Envelope bounds from Coulomb and oscillator tangents

(a) A particle in four dimensions has H = −∇² + V with V = 8r − 4/(r + 1) + ln(r + 1)/2 (ħ²/2m = 1). E(n, ℓ) is the level with n radial nodes and angular momentum ℓ. Enclose E(0, 1), E(0, 4) and E(2, 1).
(b) As in (a), with V = 8r − 4/(r + 1) + 2 ln(r + 1).
(c) As in (a), with V = 8r − 4/(r + 1) + 8 ln(r + 1).

Bounds are rounded outwards (lower ones down, upper ones up). Percentage gaps come from the rounded numbers as printed.

(a) Here V′ = 8 + 1/(2(r + 1)) + 4/(r + 1)², and
  (r²V′)′ = 8r/(r + 1)³ + 16r + r(r + 2)/(2(r + 1)²) ≥ 0
  (V′/r)′ = −4(3r + 1)/(r²(r + 1)³) − 8/r² − (2r + 1)/(2r²(r + 1)²) ≤ 0
So V is convex in −1/r and concave in r². It lies above each tangent A − Z/r, with levels A − Z²/(2n + 2ℓ + 3)², and below each tangent B + ω²r², with levels B + ω(4n + 2ℓ + 4).

E(0, 1). The best Coulomb contact solves r³V′ = 25/2, near r = 1.11. At r = 7/6, Z = r²V′ = 75215/6084 and A = V + rV′ = 18337/1014 + ln(13/6)/2, so E ≥ 18337/1014 + ln(13/6)/2 − (15043/6084)² > 12.35. For the oscillator r³V′ = 18 near 1.26. At r = 4/3, ω² = V′/(2r) = 2631/784 and B = V − rV′/2 = 439/147 + ln(7/3)/2, so E ≤ 439/147 + ln(7/3)/2 + 6√(2631/784) < 14.41.

E(0, 4). The best Coulomb contact solves r³V′ = 121/2, near r = 1.91. At r = 15/8, Z = r²V′ = 257625/8464 and A = V + rV′ = 31573/1058 + ln(23/8)/2, so E ≥ 31573/1058 + ln(23/8)/2 − (257625/93104)² > 22.71. For the oscillator r³V′ = 72 near 2.03. At r = 2, ω² = V′/(2r) = 155/72 and B = V − rV′/2 = 109/18 + (1/2) ln 3, so E ≤ 109/18 + (1/2) ln 3 + 12√(155/72) < 24.22.

E(2, 1). The best Coulomb contact solves r³V′ = 81/2, near r = 1.67. At r = 5/3, Z = r²V′ = 875/36 and A = V + rV′ = 317/12 + ln(8/3)/2, so E ≥ 317/12 + ln(8/3)/2 − (875/324)² > 19.61. For the oscillator r³V′ = 98 near 2.26. At r = 5/2, ω² = V′/(2r) = 83/49 and B = V − rV′/2 = 1621/196 + ln(7/2)/2, so E ≤ 1621/196 + ln(7/2)/2 + 14√(83/49) < 27.12.

The bounds, and their gap as a share of the state's kinetic energy, are
level | lower | upper | numerical (uncertified) | kinetic energy (uncertified) | gap
E(0, 1) | 12.35 | 14.41 | 13.832 | 5.51 | 37%
E(0, 4) | 22.71 | 24.22 | 23.790 | 8.61 | 18%
E(2, 1) | 19.61 | 27.12 | 25.304 | 9.12 | 82%

(b) Here V′ = 8 + 2/(r + 1) + 4/(r + 1)², and
  (r²V′)′ = 8r/(r + 1)³ + 16r + 2r(r + 2)/(r + 1)² ≥ 0
  (V′/r)′ = −4(3r + 1)/(r²(r + 1)³) − 8/r² − 2(2r + 1)/(r²(r + 1)²) ≤ 0
So V is convex in −1/r and concave in r².

E(0, 1). The best Coulomb contact solves r³V′ = 25/2, near r = 1.08. At r = 9/8, Z = r²V′ = 28755/2312 and A = V + rV′ = 5252/289 + 2 ln(17/8), so E ≥ 5252/289 + 2 ln(17/8) − (5751/2312)² > 13.49. For the oscillator r³V′ = 18 near 1.23. At r = 4/3, ω² = V′/(2r) = 705/196 and B = V − rV′/2 = 376/147 + 2 ln(7/3), so E ≤ 376/147 + 2 ln(7/3) + 6√(705/196) < 15.64.

E(0, 4). The best Coulomb contact solves r³V′ = 121/2, near r = 1.87. At r = 11/6, Z = r²V′ = 80465/2601 and A = V + rV′ = 26122/867 + 2 ln(17/6), so E ≥ 26122/867 + 2 ln(17/6) − (7315/2601)² > 24.30. For the oscillator r³V′ = 72 near 1.99. At r = 2, ω² = V′/(2r) = 41/18 and B = V − rV′/2 = 50/9 + 2 ln 3, so E ≤ 50/9 + 2 ln 3 + 12√(41/18) < 25.87.

E(2, 1). The best Coulomb contact solves r³V′ = 81/2, near r = 1.63. At r = 3/2, Z = r²V′ = 531/25 and A = V + rV′ = 614/25 + 2 ln(5/2), so E ≥ 614/25 + 2 ln(5/2) − (59/25)² > 20.82. For the oscillator r³V′ = 98 near 2.22. At r = 2, ω² = V′/(2r) = 41/18 and B = V − rV′/2 = 50/9 + 2 ln 3, so E ≤ 50/9 + 2 ln 3 + 14√(41/18) < 28.89.

The bounds, and their gap as a share of the state's kinetic energy, are
level | lower | upper | numerical (uncertified) | kinetic energy (uncertified) | gap
E(0, 1) | 13.49 | 15.64 | 14.998 | 5.79 | 37%
E(0, 4) | 24.30 | 25.87 | 25.412 | 8.95 | 18%
E(2, 1) | 20.82 | 28.89 | 26.935 | 9.45 | 85%

(c) Here V′ = 8 + 8/(r + 1) + 4/(r + 1)², and
  (r²V′)′ = 8r/(r + 1)³ + 16r + 8r(r + 2)/(r + 1)² ≥ 0
  (V′/r)′ = −4(3r + 1)/(r²(r + 1)³) − 8/r² − 8(2r + 1)/(r²(r + 1)²) ≤ 0
So V is convex in −1/r and concave in r².

E(0, 1). The best Coulomb contact solves r³V′ = 25/2, near r = 0.986. At r = 1, Z = r²V′ = 13 and A = V + rV′ = 19 + 8 ln 2, so E ≥ 19 + 8 ln 2 − (13/5)² = 306/25 + 8 ln 2 > 17.78. For the oscillator r³V′ = 18 near 1.12. At r = 6/5, ω² = V′/(2r) = 1885/363 and B = V − rV′/2 = 184/605 + 8 ln(11/5), so E ≤ 184/605 + 8 ln(11/5) + 6√(1885/363) < 20.29.

E(0, 4). The best Coulomb contact solves r³V′ = 121/2, near r = 1.74. At r = 7/4, Z = r²V′ = 8477/242 and A = V + rV′ = 3940/121 + 8 ln(11/4), so E ≥ 3940/121 + 8 ln(11/4) − (8477/2662)² > 30.51. For the oscillator r³V′ = 72 near 1.85. At r = 7/4, ω² = V′/(2r) = 2768/847 and B = V − rV′/2 = 307/121 + 8 ln(11/4), so E ≤ 307/121 + 8 ln(11/4) + 12√(2768/847) < 32.33.

E(2, 1). The best Coulomb contact solves r³V′ = 81/2, near r = 1.51. At r = 3/2, Z = r²V′ = 666/25 and A = V + rV′ = 704/25 + 8 ln(5/2), so E ≥ 704/25 + 8 ln(5/2) − (74/25)² > 26.72. For the oscillator r³V′ = 98 near 2.07. At r = 2, ω² = V′/(2r) = 25/9 and B = V − rV′/2 = 32/9 + 8 ln 3, so E ≤ 32/9 + 8 ln 3 + 14√(25/9) = 242/9 + 8 ln 3 < 35.68.

The bounds, and their gap as a share of the state's kinetic energy, are
level | lower | upper | numerical (uncertified) | kinetic energy (uncertified) | gap
E(0, 1) | 17.78 | 20.29 | 19.480 | 6.90 | 36%
E(0, 4) | 30.51 | 32.33 | 31.719 | 10.3 | 18%
E(2, 1) | 26.72 | 35.68 | 33.299 | 10.8 | 83%